Glauber dynamics of a lattice gas on the square lattice

Every site of the square lattice (each site has 4 neighbours) has a particle (●) or none (○). A configuration's weight has a factor 1/4 per bond with both ends occupied and 1/2 per particle. At rate 1 each site is redrawn given the rest. Bound the generator's least nonzero decay rate Δ, for all large periodic systems whose sides are multiples of 6 cells.

All bounds and ranges are rounded outwards (lower limits down, upper ones up). The percentage width comes from the printed bounds.

Dobrushin's bound. A one-site difference between two coupled copies heals at rate 1. It spreads to a neighbour no faster than its influence, the total variation by which it changes that neighbour's law. So Δ ≥ 1 − Σ influence. Throughout, outside neighbours are treated as independent, even if shared or adjacent, which only adds cases. A site's law, as one neighbour (the partner) changes, with one row for each value of its odds:
other neighbours | odds ●:○ without the partner | P(●) if the partner is ●, ○ | influence
●●● | 1:128 | 1/513, 1/129 | 128/22059
●●○ | 1:32 | 1/129, 1/33 | 32/1419
●○○ | 1:8 | 1/33, 1/9 | 8/99
○○○ | 1:2 | 1/9, 1/3 | 2/9
Here 1 − (4·2/9) gives Δ ≥ 1/9.

Pairs. Minus the generator is a sum H of projectors hₓ = 1 − (conditional average over site x), which commute unless adjacent, so H² ≥ H + Σ{h,h′} over bonds. Also {h,h′} ≥ −c(h + h′), with c the two sites' maximal correlation given the rest. The largest distinct values:
their odds without each other | joint weights | c²
1:2, 1:2 | [[1,8], [8,16]] | 48²/(9·24·9·24) = 4/81
So the largest c equals the largest influence, and this gains nothing on Dobrushin.

The coefficient of h may depend on the other sites, which h leaves alone. An exact check shows {h,h′} + ah + a′h′ ≥ 0 with these a, listed by the site's odds without its partner, for partner ●, ○:
1:128 → 0.18, 0.01; 1:32 → 0.24, 0.03; 1:8 → 0.34, 0.08; 1:2 → 0.5, 0.18
Over its bonds, a site's a add up to 4·0.18 = 0.72 amid ●●●●; 0.01 + 3·0.24 = 0.73 amid ●●●○; 2·0.03 + 2·0.34 = 0.74 amid ●●○○; 3·0.08 + 0.5 = 0.74 amid ●○○○; 4·0.18 = 0.72 amid ○○○○. The largest possible sum is 0.74, so Δ ≥ 0.26.

Clusters. A semidefinite program shares the products in H² among the bonds and the connected sets of k sites, so that each set's Σb{h,h′} + Σah is ≥ 0 for every boundary. Then Δ ≥ 1 − Σa, summed over the sets that contain a site.
k | shapes | boundary cases | Δ ≥ (each a constant) | Δ ≥ (each a depends on the neighbours) | unknowns in the latter | seconds
2 | 1 | 10 | 0.111 | 0.291 | 8 | 0.02
3 | 1 | 40 | 0.199 | 0.326 | 27 | 0.08
4 | 3 | 149 | 0.277 | 0.353 | 61 | 2
5 | 4 | 663 | 0.346 | 0.379 | 153 | 61
Without the positive products of non-neighbours, k = 5 gives 0.315.

Upper bound. Δ ≤ ⟨H²⟩/⟨H⟩ for any test function. Take Σεₓuₓ, with u = 1, 0 on ●, ○ and ε alternating in sign. With dₓ = hₓuₓ, the ratio is 1 + 2Σ_bonds Re(ε*ε′)⟨dd′⟩/Σ_sites |ε|²⟨d²⟩. Each average lies between its extremes over all boundary conditions of a surrounding patch:
patch | ⟨d²⟩ | ⟨dd′⟩ | Δ ≤
8 sites (0.01 s) | 0.105 to 0.206 | 0.0143 to 0.0393 | 0.723
10 sites (0.01 s) | 0.105 to 0.187 | 0.0144 to 0.0361 | 0.692
14 sites (0.02 s) | 0.107 to 0.155 | 0.0147 to 0.0288 | 0.621
20 sites (0.7 s) | 0.124 to 0.154 | 0.0154 to 0.0216 | 0.600
Per cell, the last is 1 + (−4·0.0154)/(0.154). So 0.379 ≤ Δ ≤ 0.600, a width of 37% of the upper bound.